7 repelling beads joined by 10 springs

Classical beads a to g move in three dimensions. Each of the springs ab, ad, bc, bd, be, cd, cf, de, dg, ef has the energy r²/2, and each of the 21 pairs of beads adds 1/r, r being their distance. Springs can cross. Enclose the lowest energy E₀.

Bounds are rounded outwards (lower ones down, upper ones up), the best c down, and energies in other dimensions up. Gaps come from the printed bounds.

For any w > 0, 1/r ≥ m(w) − wr²/2 with m = (3/2)w^(1/3), and equality at w = 1/r³. Giving each pair a weight w leaves Σ m(w) plus a quadratic form in the positions, with the matrix Ω = L − L(w), where L is the springs' graph Laplacian and L(w) that of the weights. So Ω ⪰ 0 proves E₀ ≥ Σ m(w).

Equal weights. The degrees are 2, 4, 3, 5, 3, 2, 1, and det(λ − L) = λ(λ − 3)(λ⁵ − 17λ⁴ + 105λ³ − 287λ² + 340λ − 140). Its lowest nonzero root, 0.9157, must cover the eigenvalue 7w of L(w), so w = 0.1308 (rounded down) and E₀ ≥ 15.98.

Paths. There are 10, 9, 2 pairs at graph distances D = 1, 2, 3. Try w = c/D³. By Cauchy–Schwarz a pair's r² is at most D times the sum of r² along a shortest path, so it loads each spring there by c/D², shared equally among such paths. The loads, divided by c, are
dg: 1 + 4/4 + 1/9 = 2.1111
cd de: 1 + (7/3)/4 + (3/4)/9 = 1.6667
ad: 1 + 2/4 + (1/2)/9 = 1.5556
cf ef: 1 + (4/3)/4 + 1/9 = 1.4444
bc be: 1 + (4/3)/4 + (1/4)/9 = 1.3611
ab: 1 + 1/4 + (1/2)/9 = 1.3056
bd: 1 + 1/4 = 1.25
Loads up to 1 keep Ω ⪰ 0, so c ≈ 0.4737. The unrounded c gives m ≈ 1.1693, 0.5846, 0.3898 and E₀ ≥ 17.73. Testing Ω directly allows c = 0.5934, for 19.11.

Free weights. E is convex in the Gram matrix of the beads, so its minimum in 6 dimensions is easy to find, and its unrounded distances give the best w, here rounded down.
pairs | D | r | w | m
ab | 1 | 1.086 | 0.781 | 1.3814
ad | 1 | 1.211 | 0.562 | 1.2379
bc be | 1 | 1.121 | 0.71 | 1.3382
bd | 1 | 0.980 | 1.06 | 1.5294
cd de | 1 | 1.261 | 0.499 | 1.1898
cf ef | 1 | 1.170 | 0.623 | 1.2811
dg | 1 | 1.347 | 0.409 | 1.1134
ac ae | 2 | 1.999 | 0.125 | 0.7500
ag | 2 | 2.063 | 0.113 | 0.7252
bf | 2 | 1.818 | 0.166 | 0.8244
bg | 2 | 2.309 | 0.0812 | 0.6495
ce | 2 | 1.274 | 0.483 | 1.1769
cg eg | 2 | 2.388 | 0.0734 | 0.6280
df | 2 | 2.028 | 0.119 | 0.7378
af | 3 | 2.858 | 0.0428 | 0.5247
fg | 3 | 3.081 | 0.0341 | 0.4864
Ω has the diagonal 0.251, 0.492, 0.487, 1.852, 0.487, 0.392, 0.216, and exact elimination finds only the positive pivots 0.251, 0.301, 0.315, 0.02, 0.006, 0.001. So E₀ ≥ 20.761. Weights of 14 digits (<0.01 s) give 20.772709, and with the best of 150 descents in 3D,
20.772709 ≤ E₀ ≤ 20.772710.

Relative to the upper bound, the gap is 23% with equal weights, 15% with paths, 8.0% with the best c and under 0.0001% with free weights. The relaxed optimum spans 3 dimensions (numerically), with Σx² = 6.47, 2.65, 0.811 along its principal axes. The best energies found in 1D (26.1301) and in 2D (21.0048) obey the same bound.